The equation of state of the attractive Hubbard model on the two-leg ladder

Spin-½ electrons move on an infinite one-dimensional lattice with sites A and B in each cell. Each cell's bonds, with the far end's cell offset in brackets, are of two types:
  α (legs): A–A(1), B–B(1), with t = 1
  β (rungs): A–B, with t = 2
Each site has three bonds.

  H = −Σ_bonds t T_ij + Σ_sites U d_i,

with T_ij = Σ_σ (c†_iσ c_jσ + h.c.), n_i = n_i↑ + n_i↓ and d_i = n_i↑ n_i↓. Here U = −8. Let e(n) be the ground-state energy per site at n electrons per site. What do bounds on it prove about the chemical potential, the charge gap at n = 1/2 and phase separation?

Bounds are rounded outwards (lower ones down, upper ones up), and the lines' intercepts down. Percentages come from the printed numbers.

Lower bounds come from Anderson's argument. In a symmetry-averaged state equivalent terms have equal means, so one cell of H − μ Σ n_i has the same mean as any cluster operator h with the same total coefficient for each type of term. That mean is at least the lowest level of h over all particle numbers. All sites are equivalent. The coefficients are optimized on the sites A0 A1 B1 A2, and then on A0 B0 A1 B1 A2 B2 A3 B3, there with T_ij and S_i·S_j allowed on further pairs (S_i the spin at i), in 4 s a point. Sites are named by position, so B1 is site B of cell 1. Upper bounds are from matrix-product states of bond dimension up to 56. The gap between the two is given relative to the energy that the upper bound gains over uncorrelated sites, filled at random so as to minimize just the on-site terms.

At n = 1/2, with sites numbered from 1 as listed, the coefficients on four sites, at μ = −5.3, round to
  h = −2(T_12 + T_24)/2 − 2 T_23 − 1.68(d_1 + d_4)/2 − 11.43 d_2 − 2.89 d_3 + 1.17(n_1 + n_4)/2 + 7.25 n_2 + 2.18 n_3.
With 0, 1, 2, … electrons the lowest levels are about 0.00, 0.19, −0.459, −0.05, −0.20, 0.58, 0.36, 4.49, 5.20. The proved minimum gives e ≥ [−0.4588 − 5.3]/2 = −2.8794.

The table's other lower bounds, including all those on 8 sites, come from separate certificates that are not shown. Unless stated otherwise, what follows uses the better lower bound in each row. Each certificate holds at every density, as a line of slope μ below e(n).
n | lower bound, 4 sites | lower bound, 8 sites | upper bound | uncorrelated sites | gap | the better bound's line
1/6 | −0.9599 | −0.9107 | −0.9011 | −0.6667 | 4.1% | −0.0001 − 5.464n
1/4 | −1.4398 | −1.3661 | −1.3462 | −1.0000 | 5.7% | −0.0001 − 5.464n
1/2 | −2.8794 | −2.6570 | −2.6234 | −2.0000 | 5.4% | −0.249 − 4.816n
3/4 | −4.0611 | −3.8061 | −3.7864 | −3.0000 | 2.5% | −0.4469 − 4.479n
1 | −5.1240 | −4.8951 | −4.8885 | −4.0000 | 0.74% | −0.8741 − 4.021n
7/6 | −5.7614 | −5.5039 | −5.4905 | −4.6667 | 1.6% | −1.2701 − 3.629n
5/4 | −6.0611 | −5.8061 | −5.7864 | −5.0000 | 2.5% | −1.3086 − 3.598n
Exactly, e(0) = 0 and e(2) = −8.

Since e is convex, its slopes on either side of n lie between those of any chords to a lower and a higher density. The best chords give:
  n = 1/6: μ ≥ (−0.9107 − 0)/(1/6) ≥ −5.47 and μ ≤ (−1.3462 + 0.9107)/(1/12) ≤ −5.22
  n = 1/4: μ ≥ (−1.3661 − 0)/0.25 ≥ −5.47 and μ ≤ (−2.6234 + 1.3661)/0.25 ≤ −5.02
  n = 1/2: μ ≥ (−2.6570 + 1.3462)/0.25 ≥ −5.25 and μ ≤ (−3.7864 + 2.6570)/0.25 ≤ −4.51
  n = 3/4: μ ≥ (−3.8061 + 2.6234)/0.25 ≥ −4.74 and μ ≤ (−4.8885 + 3.8061)/0.25 ≤ −4.32
  n = 1: μ ≥ (−4.8951 + 3.7864)/0.25 ≥ −4.44 and μ ≤ (−5.4905 + 4.8951)/(1/6) ≤ −3.57
  n = 7/6: μ ≥ (−5.5039 + 4.8885)/(1/6) ≥ −3.70 and μ ≤ (−5.7864 + 5.5039)/(1/12) ≤ −3.39
  n = 5/4: μ ≥ (−5.8061 + 4.8885)/0.25 ≥ −3.68 and μ ≤ (−8 + 5.8061)/0.75 ≤ −2.92
The charge gap at n = 1/2, the jump of the slope, is at most −4.51 + 5.25 = 0.74. Chords cannot show that it is positive.

If two densities coexist, e is linear between them. That rules out these pairs, and any that enclose them:
  0 and 1/2: mixed with weights 1/2 and 1/2, they have energy at least −1.3285, but e(1/4) ≤ −1.3462;
  1/4 and 3/4: mixed with weights 1/2 and 1/2, they have energy at least −2.5861, but e(1/2) ≤ −2.6234;
  1/2 and 1: mixed with weights 1/2 and 1/2, they have energy at least −3.7761, but e(3/4) ≤ −3.7864;
  3/4 and 7/6: mixed with weights 2/5 and 3/5, they have energy at least −4.8248, but e(1) ≤ −4.8885;
  7/6 and 2: mixed with weights 9/10 and 1/10, they have energy at least −5.7536, but e(5/4) ≤ −5.7864.

At a given μ the density minimizes e − μn. A line a + sn and a trial value Φ of e − μn then require a + (s − μ)n ≤ Φ.
  At μ = −5.1 the state with n = 1/2 reaches −0.0734, so n ≥ (−0.0734 + 0.0001)/(−5.464 + 5.1) ≥ 0.20 and n ≤ (−0.0734 + 0.4469)/(−4.479 + 5.1) ≤ 0.61.
  At μ = −4.7 the state with n = 1/2 reaches −0.2734, so n ≥ (−0.2734 + 0.0001)/(−5.464 + 4.7) ≥ 0.35 and n ≤ (−0.2734 + 0.4469)/(−4.479 + 4.7) ≤ 0.79.
  At μ = −4.3 the state with n = 1 reaches −0.5885, so n ≥ (−0.5885 + 0.4469)/(−4.479 + 4.3) ≥ 0.79 and n ≤ (−0.5885 + 1.2701)/(−3.629 + 4.3) ≤ 1.02.
  At μ = −4 the state with n = 1 reaches −0.8885, so n ≥ (−0.8885 + 0.4469)/(−4.479 + 4) ≥ 0.92 and n ≤ (−0.8885 + 1.2701)/(−3.629 + 4) ≤ 1.03.